Counting the bound states of the well e^(−r) + 10e^(−3r)

In the continuum in three dimensions, H = −∇² + V(r) (ħ = 1, mass ½), with V(r) = −80(e^(−r) + 10e^(−3r)). For E = 0, −70 and −200, limit the number N(ℓ) of levels below E with angular momentum ℓ, and the total Σ(2ℓ + 1)N(ℓ).

Limits and their constants are rounded outwards to the digits shown (lower ones down, upper ones up), before being turned into whole counts. The tables' limits and the percentages come from the printed numbers.

In t = ln r, N(ℓ) counts the levels of −d²/dt² − q below −λ², where λ = ℓ + ½ and q = r²(E − V). At E = 0, q = 80r²e^(−r) + 800r²e^(−3r), which peaks at r ≈ 0.88. As q ≤ 69.91 ≤ 8.5², only ℓ ≤ 7 can count (Hardy). Each nodal interval needs its own share of ∫q₊^p dt, where q₊ = max(q, 0) (Bargmann for p = 1, otherwise Glaser–Martin–Grosse–Thirring):
∫q₊ dt = 1520/9 ≈ 168.89, times 1/2, gives N ≤ 84.45/λ
∫q₊² dt = 225800/27 ≈ 8363.0, times 3/16, gives N ≤ 1569/λ³
∫q₊⁴ dt = 41564328113/1458 ≈ 2.8508×10⁷, times 945/8192, gives N ≤ 3289000/λ⁷
∫√q₊ dt ≈ 28.476, times 2/π, gives N ≤ 18.13, as V is monotonic (Calogero–Cohn)
Solvable wells in t, with y ∝ r^b, give both limits. Pöschl and Teller's c + Ay/(1 + y)² has ⌈(√(A + b²/4) − 2√(λ² − c))/b − ½⌉ levels. A negative count means none. Interval arithmetic proves:
(a) Aimed at ℓ = 5, y = (r/0.96)^(3/4) allows q ≥ −106.82 + 680y/(1 + y)², so N ≥ ⌈34.272 − 8√(λ² + 106.82)/3⌉.
(b) Aimed at ℓ = 0, y = (r/0.88)^(3/2) allows q ≥ −9.64 + 316y/(1 + y)², so N ≥ ⌈11.361 − 4√(λ² + 9.64)/3⌉.
(c) Aimed at ℓ = 5, y = (r/0.93)^(3/2) allows q ≤ 2.92 + 272y/(1 + y)², so N ≤ ⌈10.507 − 4√(λ² − 2.92)/3⌉ for λ² > 2.92.
(d) Aimed at ℓ = 0, y = (r/0.98)^(3/2) allows q ≤ 292y/(1 + y)², so N ≤ ⌈10.903 − 4λ/3⌉.
The table has the three integral limits that depend on λ, which are to be rounded down, and the lettered ones, which are to be rounded up. Then come the range that all the limits prove, Calogero and Cohn's included, and the true N from a validated node count.
ℓ | p=1 | p=2 | p=4 | (a) | (b) | (c) | (d) | proved | N
0 | 168.9 | 12600 | 421000000 | 6.67 | 7.16 | none | 10.24 | 8–11 | 9
1 | 56.3 | 465 | 193000 | 6.42 | 6.76 | none | 8.91 | 7–9 | 8
2 | 33.8 | 101 | 5390 | 5.91 | 6.04 | 8.08 | 7.57 | 7–8 | 7
3 | 24.2 | 36.6 | 512 | 5.17 | 5.12 | 6.44 | 6.24 | 6–7 | 6
4 | 18.8 | 17.3 | 88.1 | 4.21 | 4.07 | 4.96 | 4.91 | 5 | 5
5 | 15.4 | 9.44 | 21.7 | 3.05 | 2.93 | 3.54 | 3.57 | 4 | 4
6 | 12.993 | 5.72 | 6.71 | 1.71 | 1.75 | 2.15 | 2.24 | 2–3 | 2
7 | 11.3 | 3.72 | 2.47 | 0.21 | 0.53 | 0.78 | 0.91 | 1 | 1
The total, 240, is bracketed by 8 + 21 + 35 + 42 + 45 + 44 + 26 + 15 = 236 and 11 + 27 + 40 + 49 + 45 + 44 + 39 + 15 = 270. For ℓ ≤ 7, Bargmann alone allows 1317, and all the integrals 635. Numerically, as λ rises from ½, N drops at λ ≈ 0.90, 2.07, 3.10, 4.04, 4.92, 5.72, 6.48, 7.22 and 7.98. These have Σλ ≈ 42.43 and Σλ³ ≈ 1568, which are 50% and 99.9% of their Lieb–Thirring limits, 84.45 and 1569.

At E = −70, q = 10r²(−7 + 8e^(−r) + 80e^(−3r)), which peaks at r ≈ 0.53 and vanishes at 0.995. As q ≤ 39.4 ≤ 6.5², only ℓ ≤ 5 can count. The integrals are about 57.328, 1579.8, 1730500 and 13.380, so N ≤ 28.67/λ, 296.3/λ³, 199700/λ⁷ and 8.52.
Morse's c + A(2y − y²) has ⌈(√A − √(λ² − c))/|b| − ½⌉ levels.
(a) Aimed at ℓ = 4, y = r/0.53 allows q ≥ −18 + 57(2y − y²), so N ≥ ⌈7.049 − √(λ² + 18)⌉.
(b) Aimed at ℓ = 0, y = (r/0.56)^(5/4) allows q ≥ −2.58 + 39(2y − y²), so N ≥ ⌈4.495 − 4√(λ² + 2.58)/5⌉.
(c) Aimed at ℓ = 4, y = (r/0.48)³ allows q ≤ 9.17 + 132y/(1 + y)², so N ≤ ⌈3.363 − 2√(λ² − 9.17)/3⌉ for λ² > 9.17.
(d) Aimed at ℓ = 0, y = (r/0.47)² allows q ≤ 0.01 + 164y/(1 + y)², so N ≤ ⌈5.923 − √(λ² − 0.01)⌉.
ℓ | p=1 | p=2 | p=4 | (a) | (b) | (c) | (d) | proved | N
0 | 57.4 | 2380 | 25600000 | 2.77 | 3.14 | none | 5.44 | 4–6 | 4
1 | 19.2 | 87.8 | 11700 | 2.54 | 2.73 | none | 4.43 | 3–5 | 3
2 | 11.5 | 18.97 | 328 | 2.12 | 2.11 | none | 3.43 | 3–4 | 3
3 | 8.20 | 6.92 | 31.1 | 1.54 | 1.41 | 2.20 | 2.43 | 2–3 | 2
4 | 6.38 | 3.26 | 5.35 | 0.86 | 0.67 | 1.15 | 1.43 | 1–2 | 1
5 | 5.22 | 1.79 | 1.32 | 0.10 | −0.09 | 0.31 | 0.43 | 1 | 1
The total, 62, is bracketed by 4 + 9 + 15 + 14 + 9 + 11 = 62 and 6 + 15 + 20 + 21 + 18 + 11 = 91.

At E = −200, q = 40r²(−5 + 2e^(−r) + 20e^(−3r)), which peaks at r ≈ 0.33 and vanishes at 0.550. As q ≤ 16.86 ≤ 4.5², only ℓ ≤ 3 can count. The integrals are about 21.859, 253.73, 50388 and 7.9716, so N ≤ 10.93/λ, 47.58/λ³, 5813/λ⁷ and 5.08.
(a) Aimed at ℓ = 2, y = (r/0.33)^(5/4) allows q ≥ −4.52 + 21(2y − y²), so N ≥ ⌈3.166 − 4√(λ² + 4.52)/5⌉.
(b) Aimed at ℓ = 0, y = (r/0.33)^(3/2) allows q ≥ −0.6 + 17(2y − y²), so N ≥ ⌈2.248 − 2√(λ² + 0.6)/3⌉.
(c) Aimed at ℓ = 2, y = (r/0.3)³ allows q ≤ 2.8 + 60y/(1 + y)², so N ≤ ⌈2.130 − 2√(λ² − 2.8)/3⌉ for λ² > 2.8.
(d) Aimed at ℓ = 0, y = (r/0.25)^(5/2) allows q ≤ 0.14 + 84y/(1 + y)², so N ≤ ⌈3.200 − 4√(λ² − 0.14)/5⌉.
ℓ | p=1 | p=2 | p=4 | (a) | (b) | (c) | (d) | proved | N
0 | 21.9 | 381 | 745000 | 1.41 | 1.63 | none | 2.94 | 2–3 | 2
1 | 7.29 | 14.1 | 341 | 1.08 | 1.12 | none | 2.04 | 2–3 | 2
2 | 4.38 | 3.05 | 9.53 | 0.54 | 0.50 | 0.90 | 1.23 | 1 | 1
3 | 3.13 | 1.11 | 0.91 | −0.12 | −0.15 | 0.09 | 0.42 | 0 | 0
The total, 13, is bracketed by 2 + 6 + 5 = 13 and 3 + 9 + 5 = 17.